Confinement by zero-point motion across flat valleys

(a) A particle in four dimensions has H = −∇² + V with V = 2x²y² + 2x²z² + 2z²u² (ħ²/2m = 1). E₀ is its lowest energy. V vanishes along every axis. Show that the spectrum is discrete all the same, and enclose E₀.
(b) As in (a), with V = 8x²y² + 2x²z² + 2z²u².

Bounds are rounded outwards (lower ones down, upper ones up), and the constant 1.018 is rounded down. Percentage gaps come from the rounded numbers as printed.

(a) Split each term 2kx²y² of V into equal halves. One borrows a share s of y's kinetic energy, with −s∂²/∂y² + kx²y² ≥ √(sk)|x|, and the other borrows likewise from x. What is left separates, and −μ∂²/∂x² + g|x| ≥ 1.018(μg²)^(1/3) by the first zero of Ai′. That operator has a discrete spectrum, so H has too.

Let x lend 1/4, y lend 9/16, z lend 1/4 and u lend 9/16 to each term that contains it. Then
  x: μ = 1 − 2(1/4) = 1/2, g = √((9/16)·1) + √((1/4)·1) = 3/4 + 1/2 = 5/4, μg² = 25/32
  y: μ = 1 − (9/16) = 7/16, g = √((1/4)·1) = 1/2, μg² = 7/64
  z: μ = 1 − 2(1/4) = 1/2, g = √((1/4)·1) + √((9/16)·1) = 1/2 + 3/4 = 5/4, μg² = 25/32
  u: μ = 1 − (9/16) = 7/16, g = √((1/4)·1) = 1/2, μg² = 7/64
so E₀ ≥ 1.018[(25/32)^(1/3) + (7/64)^(1/3) + (25/32)^(1/3) + (7/64)^(1/3)] > 2.84.

Upper bound. Let ψ² be Gaussian with variances (α, β, δ, ε) and mean 0, so that its kinetic energy is 1/(4α) + 1/(4β) + 1/(4δ) + 1/(4ε). Here ⟨V⟩ = 2αβ + 2αδ + 2δε. With α = 1/3, β = 2/3, δ = 1/3 and ε = 2/3, E₀ ≤ (3/4 + 3/8 + 3/4 + 3/8) + (4/9 + 2/9 + 4/9) = 121/36 < 3.37.

So 2.84 ≤ E₀ ≤ 3.37, a gap of 16% of the upper bound.

(b) Let x lend 1/4, y lend 9/16, z lend 1/4 and u lend 9/16 to each term that contains it. Then
  x: μ = 1 − 2(1/4) = 1/2, g = √((9/16)·4) + √((1/4)·1) = 3/2 + 1/2 = 2, μg² = 2
  y: μ = 1 − (9/16) = 7/16, g = √((1/4)·4) = 1, μg² = 7/16
  z: μ = 1 − 2(1/4) = 1/2, g = √((1/4)·1) + √((9/16)·1) = 1/2 + 3/4 = 5/4, μg² = 25/32
  u: μ = 1 − (9/16) = 7/16, g = √((1/4)·1) = 1/2, μg² = 7/64
so E₀ ≥ 1.018[2^(1/3) + (7/16)^(1/3) + (25/32)^(1/3) + (7/64)^(1/3)] > 3.47.

Upper bound. Here ⟨V⟩ = 8αβ + 2αδ + 2δε. With α = 1/4, β = 1/2, δ = 1/2 and ε = 1/2, E₀ ≤ (1 + 1/2 + 1/2 + 1/2) + (1 + 1/4 + 1/2) = 17/4 = 4.25.

So 3.47 ≤ E₀ ≤ 4.25, a gap of 18% of the upper bound.